A spin glass with local fields on the kagome lattice, repeating every 27 sites

The infinite kagome lattice consists of the integer points (x, y) with x and y not both even, with metric R² = x² + xy + y². Spins σ = ±1 have H = −Σ J σσ′ − Σ η σ, with bonds on the pairs at R² = 1. The couplings have periods (6,0) and (0,6). A cell's sites are a (1,0), b (3,0), c (5,0), d (0,1), e (1,1), f (2,1), g (3,1), h (4,1), i (5,1), j (1,2), k (3,2), l (5,2), m (0,3), n (1,3), o (2,3), p (3,3), q (4,3), r (5,3), s (1,4), t (3,4), u (5,4), v (0,5), w (1,5), x (2,5), y (3,5), z (4,5), A (5,5). Two letters name a bond, which may cross into the next cell. Unless listed, J = 1 and η = 0.

Sample 1: J = −1 on de, fg, jm, lr, uA, zA; η = −1 on k, q, t; η = 1 on d, l, n, o, r; η = −2 on s, z; η = 2 on c.
Sample 2: J = −1 on jm, mu, qr; η = −1 on t; η = 1 on z; η = −2 on v; η = 2 on n.
Sample 3: J = −1 on ci, cA, fj, gh, jm, lq, os, tx, vw, xy, yz; η = −1 on i, q, u, A; η = 1 on d, j, k, x; η = −2 on b, c, v; η = 2 on a, p, s, y, z.
Sample 4: J = −1 on aw, cv, cA, kp, lr, pt, ru; η = −1 on m; η = 1 on c, k; η = −2 on f; η = 2 on h, l, r, s, t, v, A.

Bound each sample's ground-state energy per cell, E₀, over all configurations of the infinite lattice.

Per cell, E = −S + 2W, where S is the sum of the strengths |J| and |η|, and W is that sum over the broken (positive) terms. A loop with a negative product of J, or a path [a…b] with a negative product of J and its two end fields, must break one of these terms. If such loops and paths are weighted so that those through each term add to at most its strength, their total weight is at most W. Those tried here repeat no letter, paths have at most 6 terms, and loops must close in the infinite lattice.

Sample 1 has S = 68. Its shortest candidates have 3 terms ([ko], [lq], [lr], [ns], [os], [qr], ade, bfg, jmn, lqr), and the best weights give W ≥ 7. Breaking ad, bf, jm, ns, qr, l, o in every cell (a single letter is a field) would pay for these, but gives [chk] no break. Allowing up to 4, 5, 6 terms (23, 58, 149 candidates) gives 9, 10, 11.
The certificate puts weight 1 on [ruz], [cvwxt]; 1/2 on ade, bfg, jmn, lqr, [lq], [ns], [os], [nos], [cAvs], [dihk], bghcAz, dejmrl, fgkonj, mnsvAu, [chkpq], [daxyz], [kghil], [optyz]. So E₀ ≥ −68 + 2·11 = −46.
Setting σ = +1 only on c, d, g, h, i, l, v, A breaks ad, bg, gk, hk, jm, lq, sv, vw, n, o, r, so W = 11 and E₀ = −46. The shortest loops and paths proved 64% of W.

Sample 2 has S = 60. Its shortest candidates have 3 terms (jmn, lqr, mru), and the best weights give W ≥ 3. Breaking jm, lq, mr in every cell would pay for these, but gives [nsv] no break. Allowing up to 4, 5 terms (6, 14 candidates) gives 5, 6.
The certificate puts weight 1 on jmn, lqr, mru, [nsv], [vAz], [nopt]. So E₀ ≥ −60 + 2·6 = −48.
Setting σ = +1 on the whole cell breaks jm, mu, qr, t, v, so W = 6 and E₀ = −48. The shortest loops and paths proved 50% of W.

Sample 3 has S = 78. Its shortest candidates have 3 terms ([by], [bz], [cA], [ci], [di], [pq], [sv], [uz], [xy], [yz], [zA], byz, chi, cvA, efj, ghk, jmn, lqr, nos, svw), and the best weights give W ≥ 14. Breaking by, ci, cA, di, ef, gh, jm, lq, no, pq, sv, xy, z in every cell would pay for these, but gives [bgk] no break. Allowing up to 4, 5, 6 terms (43, 116, 326 candidates) gives 15, 31/2, 16.
The certificate puts weight 1 on chi, cvA, efj, ghk, jmn, nos, [bz], [by], [pq], [sv], [zA], [adi], [axy], [ptx], qruzyt, [dlrmu]. So E₀ ≥ −78 + 2·16 = −46.
Setting σ = −1 only on b, c, f, g, m, q, r, u, v, z, A breaks by, ch, cA, ef, gk, lr, mn, os, pq, qt, sv, tx, xy, i, z, so W = 16 and E₀ = −46. The shortest loops and paths proved 88% of W. A ground state can break terms with spare strength only at zero density, and here these are ae, aw, bf, bg, de, fg, il, ko, kp, lq, op, sw, uA, vw, wx, c, j, k, s, v.

Sample 4 has S = 73. Its shortest candidates have 3 terms ([cA], [cv], [lr], [mr], awx, kop, lqr, mru, pqt), and the best weights give W ≥ 6. Breaking aw, ko, lr, mr, pq, c in every cell would pay for these, but gives [fgk] no break. Allowing up to 4, 5 terms (19, 63 candidates) gives 9, 10.
The certificate puts weight 1 on awx, kop, lqr, mru, pqt, [cA], [fgk], [hcv], [mns], [fbyt]. So E₀ ≥ −73 + 2·10 = −53.
Setting σ = +1 on the whole cell breaks aw, cv, cA, kp, lr, pt, ru, f, m, so W = 10 and E₀ = −53. The shortest loops and paths proved 60% of W.

All this took 0.5 s, with the cell's loops and paths already listed.